Ground-state bootstrap of a tetrahedron of quartic oscillators

On the whole of ℝ⁴, with ħ = 1, H = ½(p_x² + p_y² + p_z² + p_w²) + V and
  V = (x² + y² + z² + w²) + 0.25(x⁴ + y⁴ + z⁴ + w⁴) + 0.5[(x − w)² + (x − y)² + (x − z)² + (y − w)² + (y − z)²] + (z − w)².
Bound the ground energy E₀ on both sides.

Bounds, including derived ones, are rounded outwards (lower ones down, upper ones up). Widths, growth factors and percentages come from the printed numbers, and keep two significant digits.

Expanded, V = 0.25x⁴ + 0.25y⁴ + 0.25z⁴ + 0.25w⁴ + 2.5x² − xy − xz − xw + 2.5y² − yz − yw + 3z² − 2zw + 3w². The ground state is invariant under (x, y, z, w) → (−x, −y, −z, −w), (z, w) → (w, z) and (x, y) → (y, x). The partial derivatives of V are
  V_x = x³ + 5x − y − z − w
  V_y = y³ − x + 5y − z − w
  V_z = z³ − x − y + 6z − 2w
  V_w = w³ − x − y − 2z + 6w
Stationarity, ⟨[H, O]⟩ = 0, gives
  O = xp_x: ⟨p_x²⟩ = ⟨x⁴⟩ + 5⟨x²⟩ − ⟨xy⟩ − ⟨xz⟩ − ⟨xw⟩
  O = zp_z: ⟨p_z²⟩ = ⟨z⁴⟩ − ⟨xz⟩ − ⟨yz⟩ + 6⟨z²⟩ − 2⟨zw⟩
  O = xp_z − zp_x: −⟨x³z⟩ + ⟨xz³⟩ − ⟨x²⟩ − ⟨xy⟩ + ⟨xz⟩ − 2⟨xw⟩ + ⟨yz⟩ + ⟨z²⟩ + ⟨zw⟩ = 0
  O = xp_w − wp_x: −⟨x³w⟩ + ⟨xw³⟩ − ⟨x²⟩ − ⟨xy⟩ − 2⟨xz⟩ + ⟨xw⟩ + ⟨yw⟩ + ⟨zw⟩ + ⟨w²⟩ = 0
  O = yp_z − zp_y: −⟨y³z⟩ + ⟨yz³⟩ − ⟨xy⟩ + ⟨xz⟩ − ⟨y²⟩ + ⟨yz⟩ − 2⟨yw⟩ + ⟨z²⟩ + ⟨zw⟩ = 0
  O = yp_w − wp_y: −⟨y³w⟩ + ⟨yw³⟩ − ⟨xy⟩ + ⟨xw⟩ − ⟨y²⟩ − 2⟨yz⟩ + ⟨yw⟩ + ⟨zw⟩ + ⟨w²⟩ = 0
So E₀ = ⟨ε⟩, with ε = 0.75x⁴ + 0.75y⁴ + 0.75z⁴ + 0.75w⁴ + 5x² − 2xy − 2xz − 2xw + 5y² − 2yz − 2yw + 6z² − 4zw + 6w².

Every state has ⟨O†O⟩ ≥ 0, and the ground state also has ⟨O†[H, O]⟩ ≥ 0, as O cannot lower its energy. For O = ∂_x + W, with a polynomial W, these are ⟨P⟩ ≥ 0 and ⟨N⟩ ≥ 0, where
  P = xV_x + W² − W_x, N = ½V_xx − 2WV_x + 0.5|∇W|², and likewise in the other variables.

From below:
  O = ∂_x + 2.2x − 0.25y − 0.25z − 0.25w: P₁ = x⁴ + 9.84x² − 2.1xy − 2.1xz − 2.1xw + 0.0625y² + 0.125yz + 0.125yw + 0.0625z² + 0.125zw + 0.0625w² − 2.2
  O = ∂_y − 0.25x + 2.2y − 0.25z − 0.25w: P₂ = y⁴ + 0.0625x² − 2.1xy + 0.125xz + 0.125xw + 9.84y² − 2.1yz − 2.1yw + 0.0625z² + 0.125zw + 0.0625w² − 2.2
  O = ∂_z − 0.25x − 0.25y + 2.4z − 0.44w: P₃ = z⁴ + 0.0625x² + 0.125xy − 2.2xz + 0.22xw + 0.0625y² − 2.2yz + 0.22yw + 11.76z² − 4.112zw + 0.1936w² − 2.4
  O = ∂_w − 0.25x − 0.25y − 0.44z + 2.4w: P₄ = w⁴ + 0.0625x² + 0.125xy + 0.22xz − 2.2xw + 0.0625y² + 0.22yz − 2.2yw + 0.1936z² − 4.112zw + 11.76w² − 2.4
  ε − 0.51P₁ − 0.51P₂ − 0.5P₃ − 0.5P₄ = 0.24x⁴ + 0.24y⁴ + 0.25z⁴ + 0.25w⁴ − 0.112775x² + 0.017xy − 0.00275xz − 0.00275xw − 0.112775y² − 0.00275yz − 0.00275yw − 0.04055z² − 0.0155zw − 0.04055w² + 4.644
This is 4.605 plus a sum of squares, whose exact Gram matrix has size 11.
Hence E₀ ≥ 4.605.

From above:
  O = ∂_x + 2.42x + 0.073y + 0.027z + 0.027w: N₅ = −4.84x⁴ − 0.146x³y − 0.054x³z − 0.054x³w − 22.7x² + 4.11xy + 4.57xz + 4.57xw + 0.146y² + 0.2yz + 0.2yw + 0.054z² + 0.108zw + 0.054w² + 5.4315935
  O = ∂_y + 0.073x + 2.42y + 0.027z + 0.027w: N₆ = −0.146xy³ − 4.84y⁴ − 0.054y³z − 0.054y³w + 0.146x² + 4.11xy + 0.2xz + 0.2xw − 22.7y² + 4.57yz + 4.57yw + 0.054z² + 0.108zw + 0.054w² + 5.4315935
  O = ∂_z + 0.027x + 0.027y + 2.61z − 0.017w: N₇ = −0.054xz³ − 0.054yz³ − 5.22z⁴ + 0.034z³w + 0.054x² + 0.108xy + 4.896xz + 0.074xw + 0.054y² + 4.896yz + 0.074yw − 29.82z² + 10.644zw − 0.068w² + 6.4069235
  O = ∂_w + 0.027x + 0.027y − 0.017z + 2.61w: N₈ = −0.054xw³ − 0.054yw³ + 0.034zw³ − 5.22w⁴ + 0.054x² + 0.108xy + 0.074xz + 4.896xw + 0.054y² + 0.074yz + 4.896yw − 0.068z² + 10.644zw − 29.82w² + 6.4069235
  −ε − 0.22N₅ − 0.22N₆ − 0.2N₇ − 0.2N₈ = 0.3148x⁴ + 0.03212x³y + 0.01188x³z + 0.01188x³w + 0.03212xy³ + 0.0108xz³ + 0.0108xw³ + 0.3148y⁴ + 0.01188y³z + 0.01188y³w + 0.0108yz³ + 0.0108yw³ + 0.294z⁴ − 0.0068z³w − 0.0068zw³ + 0.294w⁴ − 0.05972x² + 0.1484xy − 0.0434xz − 0.0434xw − 0.05972y² − 0.0434yz − 0.0434yw − 0.04616z² − 0.30512zw − 0.04616w² − 4.95267054
This is −5.06 plus a sum of squares, whose exact Gram matrix has size 11.
Hence E₀ ≤ 5.06.

Give weight 1 to x, y, z and w and weight 2 to each momentum. Both conditions, for all O up to a total weight, and stationarity, for products of two such O, form a semidefinite program in the moments. Its least and greatest ⟨H⟩ bound E₀, and its duals are checked exactly. The width between the bounds is relative to the zero-point energy, E₀ − min V ≈ 4.72.

constraints | free moments | lower | upper | width | seconds
⟨V⟩ with position moments only | 19 | 0 | none | — | 0.05
weight 2, without ⟨O†[H, O]⟩ ≥ 0 | 18 | 4.624 | none | — | 0.06
weight 2 (19 operators) | 18 | 4.624 | 4.84 | 0.046 | 0.1
weight 3 (55 operators) | 56 | 4.721122 | 4.7231 | 4.2×10⁻⁴ | 0.5
weight 4 (140 operators) | 138 | 4.72117110 | 4.7211728 | 3.6×10⁻⁷ | 4
weight 5 (316 operators) | 322 | 4.72117114 | 4.72117116 | 4.2×10⁻⁹ | 94

Trial states give E₀ ≤ 4.815 (Hartree product) and E₀ ≤ 4.72117116 (15 oscillator states a variable). The bootstrap's upper bound passes the first at weight 3.

With constraints left out at weight 3, each bound's distance from the opposite end of the best interval, [4.72117114, 4.72117116], grows by the factor in brackets:

restriction | lower | upper
no O above weight 2 mixes three variables | 4.721122 (×1.0) | 4.7231 (×1.0)
⟨O†O⟩ only without momenta | 3.22 (×31000) | 4.797 (×39)
⟨O†[H, O]⟩ ≥ 0 only to weight 2, stationarity kept | 4.624 (×2000) | 4.84 (×62)
⟨O†O⟩ only to weight 2 | 4.624 (×2000) | 4.84 (×62)
no O of weight 3 acts on z or w | 4.675 (×940) | 4.774 (×27)

The same constraints bound other means. The further columns are uncertified.

mean of | certified at weight 3 | a loose optimum at weight 2, without ⟨O†[H, O]⟩ ≥ 0 | Hartree product state
x² | [0.22187, 0.22230] | 0.23 | 0.21
z² | [0.21061, 0.21095] | 0.22 | 0.19
xy | [0.02817, 0.02846] | 0.034 | 0 within 10⁻⁴
zw | [0.04041, 0.04067] | 0.047 | 0 within 10⁻⁴
yw | [0.02830, 0.02855] | 0.034 | 0 within 10⁻⁴
x⁴ | [0.1451, 0.1478] | 0.055 | 0.13
p_x² | [1.1711, 1.1723] | 1.12 | 1.19

O = x + y + 0.99z + 0.99w − 0.02x³ − 0.01x²y − 0.01x²z − 0.01x²w − 0.01xy² − 0.02y³ − 0.01y²z − 0.01y²w has zero mean, ⟨O[H, O]⟩ ≤ 1.9378 and ⟨O²⟩ ≥ 1.1902, so E₁ − E₀ ≤ 1.629 (diagonalization gives 1.623). The variance of x is at least 0.221, so the dipole sum rule makes its polarizability at least 4 × 0.221² ≥ 0.195. A Gaussian with variances 0.21, 0.21, 0.19 and 0.19 gives E₀ ≤ 4.8166, above the best upper bound by 2.0% of the zero-point energy.